Heisenberg network of six spins with a mode that reaches two spins

With Pauli matrices X, Y, Z, and no cut-off on the quanta, whose energy is the unit,
H = h + a†a + gV(a + a†), g = 0.4,
h = 0.5(X₁X₂ + Y₁Y₂ + Z₁Z₂ + X₁X₅ + Y₁Y₅ + Z₁Z₅ + X₂X₃ + Y₂Y₃ + Z₂Z₃ + X₂X₆ + Y₂Y₆ + Z₂Z₆ + X₃X₄ + Y₃Y₄ + Z₃Z₄ + X₃X₆ + Y₃Y₆ + Z₃Z₆ + X₄X₅ + Y₄Y₅ + Z₄Z₅ + X₄X₆ + Y₄Y₆ + Z₄Z₆ + X₅X₆ + Y₅Y₆ + Z₅Z₆),
V = Z₁ + Z₆.
Enclose the lowest energy E.

Bounds are rounded outwards (lower ones down, upper ones up). Gaps come from the printed numbers.

h has the lowest level −5.736. With |A|² = A†A, dropping |a + gV|² leaves h − 0.16V² ≥ −6.178, where
V² = 2 + 2Z₁Z₆.
The bound ignores the commutators
C = [h, V] = i(X₁Y₂ − Y₁X₂ + X₁Y₅ − Y₁X₅ − X₂Y₆ + Y₂X₆ − X₃Y₆ + Y₃X₆ − X₄Y₆ + Y₄X₆ − X₅Y₆ + Y₅X₆),
D = [V, C] = −2(X₁X₂ + Y₁Y₂ + X₁X₅ + Y₁Y₅ + X₂X₆ + Y₂Y₆ + X₃X₆ + Y₃Y₆ + X₄X₆ + Y₄Y₆ + X₅X₆ + Y₅Y₆),
C†C = 12 − 2(Z₁Z₂ + Z₁Z₅ − X₂X₃ − Y₂Y₃ − X₂X₄ − Y₂Y₄ + Z₂Z₆ − X₃X₄ − Y₃Y₄ − X₃X₅ − Y₃Y₅ + Z₃Z₆ − X₄X₅ − Y₄Y₅ + Z₄Z₆ + Z₅Z₆) + 4(X₁X₆ + Y₁Y₆ + X₂X₅ + Y₂Y₅) − 2(X₁Y₂X₃Y₆ − X₁Y₂Y₃X₆ − Y₁X₂X₃Y₆ + Y₁X₂Y₃X₆ + X₁Y₂X₄Y₆ − X₁Y₂Y₄X₆ − Y₁X₂X₄Y₆ + Y₁X₂Y₄X₆ + X₁X₂Y₅Y₆ + X₁Y₂X₅Y₆ + Y₁X₂Y₅X₆ + Y₁Y₂X₅X₆ + X₁X₃Y₅Y₆ − X₁Y₃Y₅X₆ − Y₁X₃X₅Y₆ + Y₁Y₃X₅X₆ + X₁X₄Y₅Y₆ − X₁Y₄Y₅X₆ − Y₁X₄X₅Y₆ + Y₁Y₄X₅X₆) + 4(X₁Y₂Y₅X₆ + Y₁X₂X₅Y₆).

Eigenstates have ⟨[H, Va]⟩ = ⟨(C − V)a − gV²⟩ = 0. Adding cg times this and its adjoint turns the square into |a + g(1 − c)V − gcC|², and leaves h − g²[(1 + c²)V² − c(1 − c)D + c²C†C]. Its lowest level, a lower bound on E for any c, is at least −6.019 at c = 0.15, −6.001 at 0.2, −6.000 at 0.25, −6.017 at 0.3 and −6.107 at 0.4 (near the best of eleven values tried, 30 ms in all). For c = 0.25 the operator is
h − 0.17V² + 0.03D − 0.01C†C = −0.46 + 0.44(X₁X₂ + Y₁Y₂ + X₁X₅ + Y₁Y₅ + X₂X₆ + Y₂Y₆ + X₃X₆ + Y₃Y₆ + X₄X₆ + Y₄Y₆ + X₅X₆ + Y₅Y₆) + 0.52(Z₁Z₂ + Z₁Z₅ + Z₂Z₆ + Z₃Z₆ + Z₄Z₆ + Z₅Z₆) − 0.04(X₁X₆ + Y₁Y₆ + X₂X₅ + Y₂Y₅) − 0.34Z₁Z₆ + 0.48(X₂X₃ + Y₂Y₃ + X₃X₄ + Y₃Y₄ + X₄X₅ + Y₄Y₅) + 0.5(Z₂Z₃ + Z₃Z₄ + Z₄Z₅) − 0.02(X₂X₄ + Y₂Y₄ + X₃X₅ + Y₃Y₅) + 0.02(X₁Y₂X₃Y₆ − X₁Y₂Y₃X₆ − Y₁X₂X₃Y₆ + Y₁X₂Y₃X₆ + X₁Y₂X₄Y₆ − X₁Y₂Y₄X₆ − Y₁X₂X₄Y₆ + Y₁X₂Y₄X₆ + X₁X₂Y₅Y₆ + X₁Y₂X₅Y₆ + Y₁X₂Y₅X₆ + Y₁Y₂X₅X₆ + X₁X₃Y₅Y₆ − X₁Y₃Y₅X₆ − Y₁X₃X₅Y₆ + Y₁Y₃X₅X₆ + X₁X₄Y₅Y₆ − X₁Y₄Y₅X₆ − Y₁X₄X₅Y₆ + Y₁Y₄X₅X₆) − 0.04(X₁Y₂Y₅X₆ + Y₁X₂X₅Y₆).

The adiabatic bound works with the coordinate q = (a + a†)/2 instead. The zero-point energy of an oscillator of frequency κ gives a†a ≥ (1 − κ²)q² − (1 − κ)/2, and what is left can be minimized at each q. The lowest level of h + 0.8qV is concave in q, so it lies above its chords, and its slope is at most 1.6 in size. At q = 0, ±0.2, …, ±1 it is at least −5.737, −5.772, −5.871, −6.022, −6.211, −6.427. With κ = 0.55 the worst piece is −5.455 − 0.945q + 0.6975q² − 0.225, at q ≈ 0.677, so E ≥ −6.001. A finer and wider grid gives −5.997 at κ = 0.55, and a coherent state at q = 0 gives E ≤ −5.736.

Ritz gives −5.877 with 1 quantum, −5.9002 with 2 and −5.904840 with 4. From below, E ≥ x if every 64×64 pivot Fₙ = h + n − x − (n + 1)g²VFₙ₊₁⁻¹V is positive, where a completed square shows Fₙ ≥ n/2 for large n. With that and Ritz at 16 quanta, E is in [−5.9049040, −5.9049039] (0.2 s). Relative to the shift from h's level (≈ 0.169) the gaps are 162% (square), 56% (commutator) and 54% (adiabatic).

uncertified means | h | V² | D | C†C
lowest level at c = 0 | −5.72 | 2.85 | 9.97 | 9.15
at c = 0.25 | −5.72 | 2.87 | 9.91 | 9.04
Ritz state, with ⟨a†a⟩ ≈ 0.098 | −5.61 | 2.83 | 9.56 | 11.17

As g varies, with the lower bounds on the left:
g | square | commutator (c) | adiabatic (κ) | E | coherent state
0.1 | −5.763 | −5.752 (0.2) | −5.752 (0.97) | [−5.746, −5.745] | −5.736
0.2 | −5.844 | −5.799 (0.2) | −5.797 (0.88) | [−5.774, −5.773] | −5.736
0.3 | −5.981 | −5.880 (0.2) | −5.873 (0.75) | [−5.825, −5.824] | −5.736
0.4 | −6.178 | −6.000 (0.25) | −5.997 (0.55) | [−5.905, −5.904] | −5.736
0.6 | −6.769 | −6.383 (0.25) | −6.479 (0.25) | [−6.217, −6.216] | −6.039
0.8 | −7.656 | −7.130 (0.15) | −7.373 (0.1) | [−6.952, −6.951] | −6.899